Free energy of the Ising ferromagnet on the triangle-centred kagome lattice

The infinite triangle-centred kagome lattice has sites A to E in each cell (x,y). The bonds are A–B, A–C(−1,0), A–E(0,−1), B–C, B–C(−1,0), B–D, B–E, B–E(0,−1), C–D, C–E, C–E(1,−1), D–E and their translates, where a bare letter means cell 0. Each site has a spin + or −, and δᵢⱼ is 1 for equal spins and 0 otherwise. The Boltzmann weight has a factor (4/3)^δᵢⱼ for each bond. Up to a shift of the energy's zero, that is H = −ΣJσᵢσⱼ with βJ = 0.144. Z sums these weights on a box of N sites with free boundaries. Bound p = lim (ln Z)/N, which is −βf per site.

Bounds are rounded outwards (lower ones down, upper ones up). Gaps and percentages come from the printed numbers.

The best product state found is uniform. By Gibbs–Bogoliubov, p is at least any state's entropy plus its mean log weight, here ln 2 + (6/5) ln(4/3), so p ≥ 1.0383.

Order the sites by y, then x, then letter, and write the weight as a product of one factor W per site, which depends on that site and on a few earlier ones, its shield. Summing over the last site turns its W into a number R(shield), and so on backwards, so each site multiplies Z by between min R and max R. Moving a positive factor from some sites in one W to their translates in another leaves p unchanged, and can make R more even. Each site is numbered 0, and its shield 1, 2, … is the first k of its list, but always includes those before the semicolon, with which it interacts.
A: C(−1,0), E(0,−1); E(1,−1), E(−1,0), E(2,−1), E(−2,0), E(3,−1), E(−3,0), E(4,−1), E(−4,0)
B: A, C(−1,0), E(0,−1); E(1,−1), E(−1,0), E(2,−1), E(−2,0), E(3,−1), E(−3,0), E(4,−1)
C: B, E(1,−1); E(2,−1), E(−1,0), E(3,−1), E(−2,0), E(4,−1), E(−3,0), E(5,−1), E(−4,0)
D: C, B; E(−1,0), E(2,−1), E(−2,0), E(1,−1), E(3,−1), E(−3,0), E(4,−1), E(−4,0)
E: D, C, B; E(−1,0), E(2,−1), E(−2,0), E(1,−1), E(3,−1), E(−3,0), E(4,−1)
Shield states are listed up to reversing all spins.

With nothing moved, only the sites that interact with site 0 matter.
A: W = (4/3)^(δ₀₁ + δ₀₂), so R(++) = 16/9 + 1 = 25/9, R(+−) = 2×4/3 = 8/3.
B: W = (4/3)^(δ₀₁ + δ₀₂ + δ₀₃), so R(+++) = 64/27 + 1 = 91/27, R(++−) = R(+−+) = R(+−−) = 16/9 + 4/3 = 28/9.
C: W = (4/3)^(δ₀₁ + δ₀₂), so R(++) = 16/9 + 1 = 25/9, R(+−) = 2×4/3 = 8/3.
D: W = (4/3)^(δ₀₁ + δ₀₂), so R(++) = 16/9 + 1 = 25/9, R(+−) = 2×4/3 = 8/3.
E: W = (4/3)^(δ₀₁ + δ₀₂ + δ₀₃), so R(+++) = 64/27 + 1 = 91/27, R(++−) = R(+−+) = R(+−−) = 16/9 + 4/3 = 28/9.
Hence 8/3 × 28/9 × 8/3 × 8/3 × 28/9 ≤ e^(5p) ≤ 25/9 × 91/27 × 25/9 × 25/9 × 91/27, and 1.042 ≤ p ≤ 1.099.

At k = 2, move factors from 1,2 of A to 0,2 of C; 1,2 of B to 0,1 of A; 1,3 of B to 0,2 of A; 2,3 of B to 0,2 of C; 1,2 of D to 0,1 of C; 2,3 of E to 0,1 of C; 1,2 of E to 0,1 of D and 1,3 of E to 0,2 of D.
A: W = (4/3)^(δ₀₁ + δ₀₂) · (37/39)^δ₁₂ · (51/49)^(δ₀₁ + δ₀₂), so R(++) = 1.827 + 0.949 = 2.776, R(+−) = 2×1.388 = 2.776.
B: W = (4/3)^(δ₀₁ + δ₀₂ + δ₀₃) · (49/51)^(δ₁₂ + δ₁₃ + δ₂₃), so R(+++) = 2.102 + 0.887 = 2.989, R(++−) = R(+−+) = R(+−−) = 1.708 + 1.281 = 2.989.
C: W = (4/3)^(δ₀₁ + δ₀₂) · (39/37)^(δ₀₁ + δ₀₂) · (51/49)^(δ₀₁ + δ₀₂), so R(++) = 2.140 + 1 = 3.140, R(+−) = 2×1.463 = 2.926.
D: W = (4/3)^(δ₀₁ + δ₀₂) · (37/39)^δ₁₂ · (51/49)^(δ₀₁ + δ₀₂), so R(++) = 1.827 + 0.949 = 2.776, R(+−) = 2×1.388 = 2.776.
E: W = (4/3)^(δ₀₁ + δ₀₂ + δ₀₃) · (49/51)^(δ₁₂ + δ₁₃ + δ₂₃), so R(+++) = 2.102 + 0.887 = 2.989, R(++−) = R(+−+) = R(+−−) = 1.708 + 1.281 = 2.989.
Hence, rounding outwards, 2.775 × 2.989 × 2.925 × 2.775 × 2.989 ≤ e^(5p) ≤ 2.776 × 2.990 × 3.140 × 2.776 × 2.990, and 1.060 ≤ p ≤ 1.076.

At k = 4, move factors from 1,2 of A to 0,2 of C; 1,2 of B to 0,1 of A; 1,3 of B to 0,2 of A; 2,3 of B to 0,2 of C; 1,2 of C to 0,4 of B; 1,2 of D to 0,1 of C; 2,3 of E to 0,1 of C; 1,2 of E to 0,1 of D and 1,3 of E to 0,2 of D.
A: W = (4/3)^(δ₀₁ + δ₀₂) · (18/19)^δ₁₂ · (23/22)^(δ₀₁ + δ₀₂), so R(+−++) = R(+−+−) = R(+−−+) = R(+−−−) = 2×1.39394 ≈ 2.7879, and otherwise R = 2.7882.
B: W = (4/3)^(δ₀₁ + δ₀₂ + δ₀₃) · (22/23)^(δ₁₂ + δ₁₃) · (37/38)^δ₂₃ · (15/14)^δ₀₄, so R(++++) = 2.2624930 + 0.8908566 ≈ 3.1533, R(+++−) = 2.111660 + 0.954489 ≈ 3.0661, R(++−+) = R(+−++) = 1.8219 + 1.2754 = 3.0973, R(++−−) = R(+−+−) = 1.70048 + 1.36646 ≈ 3.0669, R(+−−+) = 1.3910 + 1.7310 = 3.1220, R(+−−−) = 1.29825 + 1.85464 ≈ 3.1529.
C: W = (4/3)^(δ₀₁ + δ₀₂) · (19/18)^δ₀₂ · (38/37)^δ₀₂ · (14/15)^δ₁₂ · (39/37)^δ₀₁ · (51/49)^δ₀₁, so R(+−++) = R(+−+−) = R(+−−+) = R(+−−−) = 1.4628 + 1.4454 = 2.9082, and otherwise R = 2.9067.
D: W = (4/3)^(δ₀₁ + δ₀₂) · (37/39)^δ₁₂ · (51/49)^(δ₀₁ + δ₀₂), so R(+−++) = R(+−+−) = R(+−−+) = R(+−−−) = 2×1.38776 ≈ 2.7755, and otherwise R = 2.7758.
E: W = (4/3)^(δ₀₁ + δ₀₂ + δ₀₃) · (49/51)^(δ₁₂ + δ₁₃ + δ₂₃), so R(++++) = R(+++−) = 2.1023 + 0.8869 = 2.9892, and otherwise R = 2.9891.
Hence, rounding outwards, 2.7878 × 3.0661 × 2.9067 × 2.7755 × 2.9891 ≤ e^(5p) ≤ 2.7882 × 3.1534 × 2.9083 × 2.7759 × 2.9893, and 1.0656 ≤ p ≤ 1.0715.

Next, arbitrary moved factors are optimized for each side separately, the lower one by a local search. The upper bound is then the Markov entropy decomposition, which replaces the entropy per site by that of a site given its shield. Gaps are relative to Δ = p − 1.0384, the gain over uniformly random states, which is 0.0298 at the midpoint of the best bounds.
k | shield states | p ≥ | p ≤ | gap/Δ | time
2 | 14 | 1.061 | 1.076 | 50% | 0.08 s
3 | 20 | 1.061 | 1.076 | 50% | 0.07 s
4 | 40 | 1.06783 | 1.06868 | 2.9% | 0.09 s
5 | 80 | 1.06801 | 1.06849 | 1.6% | 0.1 s
6 | 160 | 1.068210 | 1.068299 | 0.30% | 0.2 s
7 | 320 | 1.068240 | 1.068259 | 0.064% | 0.2 s
8 | 640 | 1.0682478 | 1.0682504 | 0.0087% | 0.6 s
9 | 1,280 | 1.06824878 | 1.06824947 | 0.0023% | 3 s
10 | 2,560 | 1.068249084 | 1.068249167 | 0.00028% | 8 s

The Bethe approximation, 1.0631, lies 17% of Δ below the best lower bound. At k = 7, the upper bound is 1.099 with nothing moved, no better with one-site factors, 1.068297 with pairs, no better with triples and 1.068259 with four-site factors, as with all factors.

The local distribution that attains the k = 10 upper bound has, uncertified, ⟨δᵢⱼ⟩ = 0.594, against 0.500 in the product state. With the weight (4/3)^(δᵢⱼ) changed to w^(δᵢⱼ), w = 2000/1503 gives p ≤ 1.065402366 and w = 167/125 gives p ≤ 1.071099849. As p is convex in ln w, with slope (12/5)⟨δᵢⱼ⟩, chords to p ≥ 1.068249084 prove 0.59365 ≤ ⟨δᵢⱼ⟩ ≤ 0.59451, averaged over bonds. For the entropy s = p − (12/5)⟨δᵢⱼ⟩ ln(4/3) that means 0.65777 ≤ s ≤ 0.65838, out of ln 2 = 0.693.